A sum of squares for the XY model in a field on a star with five arms

Each site has a spin ½ with Pauli matrices X, Y, Z, and a string is a product of these. Enclose the lowest eigenvalue E₀ of
  (a) H = 3X₁X₂ + 3X₁X₃ + 3X₁X₄ + 3X₁X₅ + 3X₁X₆ + Y₁Y₂ + Y₁Y₃ + Y₁Y₄ + Y₁Y₅ + Y₁Y₆ − 2Z₁ − 4Z₂ − 4Z₃ − 4Z₄ − 4Z₅ − 4Z₆
  (b) H = X₁X₂ + X₁X₃ + X₁X₄ + X₁X₅ + X₁X₆ + Y₁Y₂ + Y₁Y₃ + Y₁Y₄ + Y₁Y₅ + Y₁Y₆ − 3X₁ − 3X₂ − 3X₃ − 3X₄ − 3X₅ − 3X₆

Bounds are rounded outwards (lower ones down, upper ones up). Unless stated otherwise, percentages come from the rounded numbers as printed.

(a) Giving each term its own lowest eigenvalue, E₀ ≥ −42. The aim is to write the energy as a constant plus squares A†A, whose means cannot be negative. H is unchanged by the site permutations (2 3 4 5 6) and (2 3). Average the ground state over the group that these generate, and write ≃ between operators that then have equal means. Then H ≃ 15X₁X₂ + 5Y₁Y₂ − 2Z₁ − 20Z₂. In A†A, two strings with real coefficients leave a cross term only if they commute, and a relative factor i reverses that. Take
  A₁ = 4Y₁Y₂ − Y₁Y₃ − Y₁Y₄ − Y₁Y₅ − 2Y₁Y₆ − 7Z₁ − 6iY₁X₂ + iX₁Y₃ + 2iX₁Y₄ + 3iX₁Y₅
    A₁†A₁ = 122 − 8Y₂Y₃ − 8Y₂Y₄ − 8Y₂Y₅ − 16Y₂Y₆ − 48Z₂ + 8Z₁Y₂Y₃ + 16Z₁Y₂Y₄ + 24Z₁Y₂Y₅ + 6Y₃Y₄ + 8Y₃Y₅ + 4Y₃Y₆ − 12Z₁ − 6Z₁Y₃Y₄ − 8Z₁Y₃Y₅ + 14Y₄Y₅ + 4Y₄Y₆ − 10Z₁Y₄Y₅ + 4Y₅Y₆ − 4Z₁Y₃Y₆ − 8Z₁Y₄Y₆ − 12Z₁Y₅Y₆ + 84X₁X₂ + 14Y₁Y₃ + 28Y₁Y₄ + 42Y₁Y₅ ≃ 122 − 48Z₂ − 12Z₁ + 84X₁X₂ + 84Y₁Y₂
  A₂ = 6 + Y₁Y₃ − 7Z₃ − 4iX₁Y₃
    A₂†A₂ = 102 + 12Y₁Y₃ − 84Z₃ − 8Z₁ + 56X₁X₃ ≃ 102 + 12Y₁Y₂ − 84Z₂ − 8Z₁ + 56X₁X₂
Let W = A₁†A₁ + 8A₂†A₂, and compare it with the energy term by term:
operator | coefficient in W | in 36H
X₁X₂ | 84 + 8·56 = 532 | 540
Y₁Y₂ | 84 + 8·12 = 180 | 180
Z₁ | −12 + 8·(−8) = −76 | −72
Z₂ | −48 + 8·(−84) = −720 | −720
1 | 122 + 8·102 = 938 | 0
So 36H ≃ W − 938 + 8X₁X₂ + 4Z₁. As ⟨W⟩ ≥ 0 and no string's mean exceeds 1 in size, E₀ ≥ (−938 − 8 − 4)/36 = −475/18 ≥ −26.3889.

For an upper bound, take these blocks side by side (unnormalized, with Z = 1 on ↑):
  5|↑⟩ − 4|↓⟩ on site 1, with ⟨X₁⟩ = −40/41, ⟨Y₁⟩ = 0, ⟨Z₁⟩ = 9/41
  3|↑⟩ + |↓⟩ on site 2, with ⟨X₂⟩ = 3/5, ⟨Y₂⟩ = 0, ⟨Z₂⟩ = 4/5
  3|↑⟩ + |↓⟩ on site 3, with ⟨X₃⟩ = 3/5, ⟨Y₃⟩ = 0, ⟨Z₃⟩ = 4/5
  3|↑⟩ + |↓⟩ on site 4, with ⟨X₄⟩ = 3/5, ⟨Y₄⟩ = 0, ⟨Z₄⟩ = 4/5
  3|↑⟩ + |↓⟩ on site 5, with ⟨X₅⟩ = 3/5, ⟨Y₅⟩ = 0, ⟨Z₅⟩ = 4/5
  3|↑⟩ + |↓⟩ on site 6, with ⟨X₆⟩ = 3/5, ⟨Y₆⟩ = 0, ⟨Z₆⟩ = 4/5
A term's mean is the product of its parts' means in the blocks. This gives ⟨H⟩ = 3·(−40/41)·(3/5) + 3·(−40/41)·(3/5) + 3·(−40/41)·(3/5) + 3·(−40/41)·(3/5) + 3·(−40/41)·(3/5) − 2·(9/41) − 4·(4/5) − 4·(4/5) − 4·(4/5) − 4·(4/5) − 4·(4/5) = −1034/41 ≤ −25.2195.

Hence −26.3889 ≤ E₀ ≤ −25.2195, a gap of 4.6% of the trial energy's depth below the spectrum's mean (at 0). Numerically (uncertified) E₀ ≈ −25.8787, so the upper bound has 56% of the slack. Of the unrounded lower bound's slack in the ground state, in shares rounded to add up, the squares in turn hold 61%, 3%, and the leftover terms 36%.

(b) Term by term, E₀ ≥ −28. Average as before. Then H ≃ 5X₁X₂ + 5Y₁Y₂ − 3X₁ − 15X₂. Take
  A₁ = 2Y₁ − Y₂ + Y₃ + Y₄ + Y₆ + 4iZ₁ − iZ₂ − 6iZ₁X₂ − iX₁Z₂
    A₁†A₁ = 62 + 8Y₁Y₂ + 4Y₁Y₃ + 4Y₁Y₄ + 4Y₁Y₆ − 14X₁ + 22X₁X₂ − 2Y₂Y₃ − 2Y₂Y₄ − 2Y₂Y₆ − 50X₂ + 2Y₃Y₄ + 2Y₃Y₆ + 2Y₄Y₆ ≃ 62 + 20Y₁Y₂ − 14X₁ + 22X₁X₂ − 50X₂
Let W = 9A₁†A₁:
operator | in W | in 40H
X₁X₂ | 9·22 = 198 | 200
Y₁Y₂ | 9·20 = 180 | 200
X₁ | 9·(−14) = −126 | −120
X₂ | 9·(−50) = −450 | −600
1 | 9·62 = 558 | 0
So 40H ≃ W − 558 + 2X₁X₂ + 20Y₁Y₂ + 6X₁ − 150X₂. Thus E₀ ≥ (−558 − 2 − 20 − 6 − 150)/40 = −92/5 = −18.4.

For an upper bound, take these blocks side by side:
  3|↑↑↑⟩ + 4|↑↑↓⟩ + 4|↑↓↑⟩ + 5|↑↓↓⟩ − 5|↓↑↑⟩ − 4|↓↑↓⟩ − 4|↓↓↑⟩ − 3|↓↓↓⟩ on sites 1, 3 and 4, with ⟨X₁⟩ = −31/33, ⟨Y₁⟩ = 0, ⟨X₃⟩ = ⟨X₄⟩ = 32/33, ⟨X₁X₃⟩ = ⟨X₁X₄⟩ = −32/33, ⟨Y₁Y₃⟩ = ⟨Y₁Y₄⟩ = −8/33
  |↑⟩ + |↓⟩ on site 2, with ⟨X₂⟩ = 1, ⟨Y₂⟩ = 0
  |↑⟩ + |↓⟩ on site 5, with ⟨X₅⟩ = 1, ⟨Y₅⟩ = 0
  |↑⟩ + |↓⟩ on site 6, with ⟨X₆⟩ = 1, ⟨Y₆⟩ = 0
This gives ⟨H⟩ = −31/33 − 32/33 − 32/33 − 31/33 − 31/33 − 8/33 − 8/33 − 3·(−31/33) − 3 − 3·(32/33) − 3·(32/33) − 3 − 3 = −569/33 ≤ −17.2424.

Hence −18.4 ≤ E₀ ≤ −17.2424, a gap of 6.7% of the trial energy's depth below the spectrum's mean (at 0). Numerically E₀ ≈ −17.6159, so the lower bound has 68% of the slack.